The transverse-field Ising model on a polyhedron of 6 triangles, 3 quadrilaterals and 1 hexagon, at Γ = 2

With Pauli matrices on 10 sites, H = C − Γ Σ Xᵢ and C = Σ J ZᵢZⱼ over 18 bonds:
J = 2 on 2–6, 2–10, 6–10
J = 1 on 2–3, 2–4, 3–4, 3–9, 4–5, 5–6, 5–7, 6–7, 7–8, 8–9, 8–10, 9–10
J = −1 on 1–2, 1–6, 1–10
Bound the lowest energy E₀.

Bounds are rounded outwards (lower ones down, upper ones up), and the values g(b) are rounded down before they are summed. Errors come from the printed bounds.

C is least, −9, in 24 configurations, such as {3,4,6,8} down, which frustrates 1–6, 2–10, 3–4, 5–7, 9–10. So −9 − 10×2 = −29 ≤ E₀ ≤ −20, the energy with every X = 1. Give each site half of its bonds' energy, of size at most ½Σ|J|. Xᵢ anticommutes with that, so E₀ ≥ −7×√(2² + 1.5²) − 3×√(2² + 3.5²) ≥ −29.594. That ignores frustration. Sharing out only 0.4C, and bounding the rest by C's minimum, E₀ ≥ −0.6×9 − 7×√(2² + 0.6²) − 3×√(2² + 1.4²) ≥ −27.341.

No off-diagonal element is positive, so E₀ ≥ min Hψ/ψ over configurations, for any ψ > 0 (Barta). Take ψ = r^(C/2) with r = 0.837. If flipping site i raises C by 2bᵢ, then Hψ/ψ = Σ g(bᵢ) with g(b) = −b/2 − 2×0.837ᵇ, which is at least −4.076 at b = 7, −3.322 at 5, −2.673 at 3, −2.174 at 1, −1.89 at −1, −1.911 at −3, −2.369 at −5, −3.45 at −7. The worst configuration at each value of C:
C | configurations | down spins of the worst | Hψ/ψ
−9 | 24 | {3,4,6,8} | g(5) + 2g(3) + 7g(1) ≥ −23.886
−7 | 84 | {1,3,4,6,8} | g(7) + g(3) + 6g(1) + 2g(−1) ≥ −23.573
−5 | 132 | {1,2,5,8} | g(7) + 2g(3) + 2g(1) + 5g(−1) ≥ −23.22
−3 | 160 | {3,5,8} | 4g(3) + 3g(1) + 3g(−3) ≥ −22.947
−1 | 174 | {1,3,4,6} | g(7) + 4g(1) + 3g(−1) + 2g(−3) ≥ −22.264
1 | 144 | {1,2,5} | g(7) + g(3) + g(1) + 4g(−1) + 3g(−3) ≥ −22.216
3 | 96 | {1,3,5,8} | 3g(3) + 3g(1) + g(−3) + 3g(−5) ≥ −23.559
5 | 66 | {1,3,4,5,8} | g(3) + 4g(1) + g(−1) + 2g(−3) + 2g(−5) ≥ −21.819
7 | 60 | {1,3,4,7} | g(3) + 3g(1) + 2g(−1) + 2g(−3) + g(−5) + g(−7) ≥ −22.616
9 | 44 | {1,3,5} | 2g(3) + g(1) + 2g(−1) + 2g(−3) + 2g(−5) + g(−7) ≥ −23.31
11 | 12 | {1,3,4,5} | 2g(1) + 3g(−1) + 3g(−3) + g(−5) + g(−7) ≥ −21.57
13 | 12 | {1,3,4} | 2g(1) + 2g(−1) + 4g(−3) + 2g(−7) ≥ −22.672
15 | 14 | {1,3} | g(3) + 2g(−1) + 4g(−3) + g(−5) + 2g(−7) ≥ −23.366
21 | 2 | {1} | 7g(−3) + 3g(−7) ≥ −23.727
So Barta's bound is E₀ ≥ −23.886.

The eigenvector certifies −22.42253 ≤ E₀ ≤ −22.42252. It has mean X ≈ 0.91, and weight ≈ 0.12 on the 24 minima of C. Optimized Barta and Rayleigh bounds, with sizes counted after symmetry, and errors from that upper end relative to the 2.42252 that it gains below −20:
  log ψ ∝ C (1 parameter): −23.870 (60%) and −22.366 (2.3%)
  a weight per bond (5 parameters): −23.294 (36%) and −22.391 (1.3%)
  + ZᵢZⱼ at distance 2 (9 parameters): −22.687 (11%) and −22.4199 (0.11%)
  + all ZᵢZⱼ (10 parameters): −22.649 (9.3%) and −22.4205 (0.083%)
  + any function of each bᵢ (17 parameters): −22.483 (2.5%) and −22.42233 (<0.01%)
Minimizing ⟨H⟩ subject only to ⟨O†O⟩ ≥ 0 needs no enumeration. It gives −22.620 (8.2%; 33 moments) with O spanned by 1 and single Paulis, −22.620 (8.2%; 81 moments) with bond ZZ too and −22.4281 (0.23%; 540 moments, 0.6 s) with all bond strings.

The two simple lower bounds at other fields, each retuned, with wC shared out among the sites and the rest bounded by C's minimum:
Γ | w | anticommutation ≥ | r | Barta ≥ | E₀ ≤
0.25 | 0.05 | −11.30 | 0.612 | −10.21 | −9.44
1 | 0.2 | −18.18 | 0.76 | −15.46 | −13.89
3 | 0.6 | −36.52 | 0.876 | −32.98 | −31.76
10 | 1 | −102.57 | 0.9544 | −101.13 | −100.61